Temple's inequality for a quadratic-plus-quartic potential on the line

(a) A particle on the line has H = −d²/dx² + V with V = x⁴/2 + x² (ħ²/2m = 1). E₀ is its lowest energy. Enclose E₀ from the mean and variance of H in simple states, with a proved bound on the next level.
(b) E₀ is its lowest energy among odd states. The rest is as in (a).

Bounds are rounded outwards (lower ones down, upper ones up). Gaps and percentages come from the rounded numbers as printed.

(a) The ground state has no node, so work among even states. By symmetry all formulas are written for x > 0.

Let E₁ be the next level in this sector. The harmonic potential V₀ = 9x²/4 has levels eₙ = (3/2)(4n + 1). Since
  V − V₀ + 4/5 = x⁴/2 − 5x²/4 + 4/5 = (1/2)(x² − 5/4)² + 3/160 ≥ 0
min–max gives E₁ ≥ 15/2 − 4/5 = 67/10.

If E₁ ≥ ρ, then (H − E₀)(H − ρ) ≥ 0, so a state of mean energy η < ρ and variance σ² gives Temple's bounds η − σ²/(ρ − η) ≤ E₀ ≤ η. Take ρ = 67/10.

For ψ = φ = e^(−3x²/4), (H − 3/2)ψ = (x⁴/2 − 5x²/4)φ. Averaging over the normalized φ², ⟨xⁿ⁺²⟩/⟨xⁿ⟩ = (n + 1)/3, so ⟨x²⟩ = 1/3, ⟨x⁴⟩ = 1/3, ⟨x⁶⟩ = 5/9 and ⟨x⁸⟩ = 35/27. Then
  (ψ, (H − 3/2)ψ) = ⟨x⁴/2 − 5x²/4⟩ = 1/6 − 5/12 = −1/4
  ‖(H − 3/2)ψ‖² = ⟨x⁸/4 − 5x⁶/4 + 25x⁴/16⟩ = 35/108 − 25/36 + 25/48 = 65/432
so η = 3/2 − 1/4 = 5/4 and σ² = 65/432 − (1/4)² = 19/216. Thus E₀ ≥ 5/4 − (19/216)/(67/10 − 5/4) = 14525/11772 > 1.23386.

For ψ = (1 + 2x²/5)φ with φ = e^(−x²), (H − 1)ψ = (x⁶/5 − 7x⁴/10 + 3x²/5 + 1/5)φ. Averaging over the normalized φ², ⟨xⁿ⁺²⟩/⟨xⁿ⟩ = (n + 1)/4, so ⟨x²⟩ = 1/4, ⟨x⁴⟩ = 3/16, ⟨x⁶⟩ = 15/64, ⟨x⁸⟩ = 105/256, ⟨x¹⁰⟩ = 945/1024 and ⟨x¹²⟩ = 10395/4096. Then
  ‖ψ‖² = ⟨4x⁴/25 + 4x²/5 + 1⟩ = 3/100 + 1/5 + 1 = 123/100
  (ψ, (H − 1)ψ) = ⟨2x⁸/25 − 2x⁶/25 − 23x⁴/50 + 17x²/25 + 1/5⟩ = 21/640 − 3/160 − 69/800 + 17/100 + 1/5 = 953/3200
  ‖(H − 1)ψ‖² = ⟨x¹²/25 − 7x¹⁰/25 + 73x⁸/100 − 19x⁶/25 + 2x⁴/25 + 6x²/25 + 1/25⟩ = 2079/20480 − 1323/5120 + 1533/5120 − 57/320 + 3/200 + 3/50 + 1/25 = 8131/102400
so η = 1 + (953/3200)/(123/100) = 4889/3936 and σ² = (8131/102400)/(123/100) − (953/3936)² = 359/60516. Thus E₀ ≥ 4889/3936 − (359/60516)/(67/10 − 4889/3936) > 1.24103.

So 1.24103 ≤ E₀ ≤ 1.24213, a gap of 0.089% of the zero-point energy. Numerically (uncertified) E₀ ≈ 1.241854. On the same scale the lower bounds 1.23386 and 1.24103 miss it by 0.64% and 0.066%, and the upper bounds 1.25000 and 1.24213 by 0.66% and 0.022%. By Eckart's inequality the last state has a squared overlap of at least (ρ − η)/(ρ − E₀) ≥ (107411/19680)/(67/10 − 1.24103) ≥ 0.99979 with the true one.

(b) Writing ψ = xf(|x|) makes f a radial function in 3 dimensions, with ∇²f = f″ + 2f′/x and weight x². Below, x stands for |x|.

The harmonic potential V₀ = 9x²/4 has levels eₙ = (3/2)(4n + 3). Since
  V − V₀ + 4/5 = x⁴/2 − 5x²/4 + 4/5 = (1/2)(x² − 5/4)² + 3/160 ≥ 0
min–max gives E₁ ≥ 21/2 − 4/5 = 97/10.

Take ρ = 97/10.

For f = φ = e^(−5x²/6), (H − 5)f = (x⁴/2 − 16x²/9)φ. Averaging over the normalized φ², ⟨xⁿ⁺²⟩/⟨xⁿ⟩ = 3(n + 3)/10, so ⟨x²⟩ = 9/10, ⟨x⁴⟩ = 27/20, ⟨x⁶⟩ = 567/200 and ⟨x⁸⟩ = 15309/2000. Then
  (f, (H − 5)f) = ⟨x⁴/2 − 16x²/9⟩ = 27/40 − 8/5 = −37/40
  ‖(H − 5)f‖² = ⟨x⁸/4 − 16x⁶/9 + 256x⁴/81⟩ = 15309/8000 − 126/25 + 64/15 = 27367/24000
so η = 5 − 37/40 = 163/40 and σ² = 27367/24000 − (37/40)² = 427/1500. Thus E₀ ≥ 163/40 − (427/1500)/(97/10 − 163/40) > 4.024.

So 4.024 ≤ E₀ ≤ 4.075, a gap of 1.3% of the height above the bottom of the well. Numerically (uncertified) E₀ ≈ 4.0519. On the same scale the lower bound misses it by 0.69%, and the upper by 0.57%. By Eckart's inequality this state has a squared overlap of at least (ρ − η)/(ρ − E₀) ≥ (45/8)/(97/10 − 4.024) ≥ 0.991 with the true one.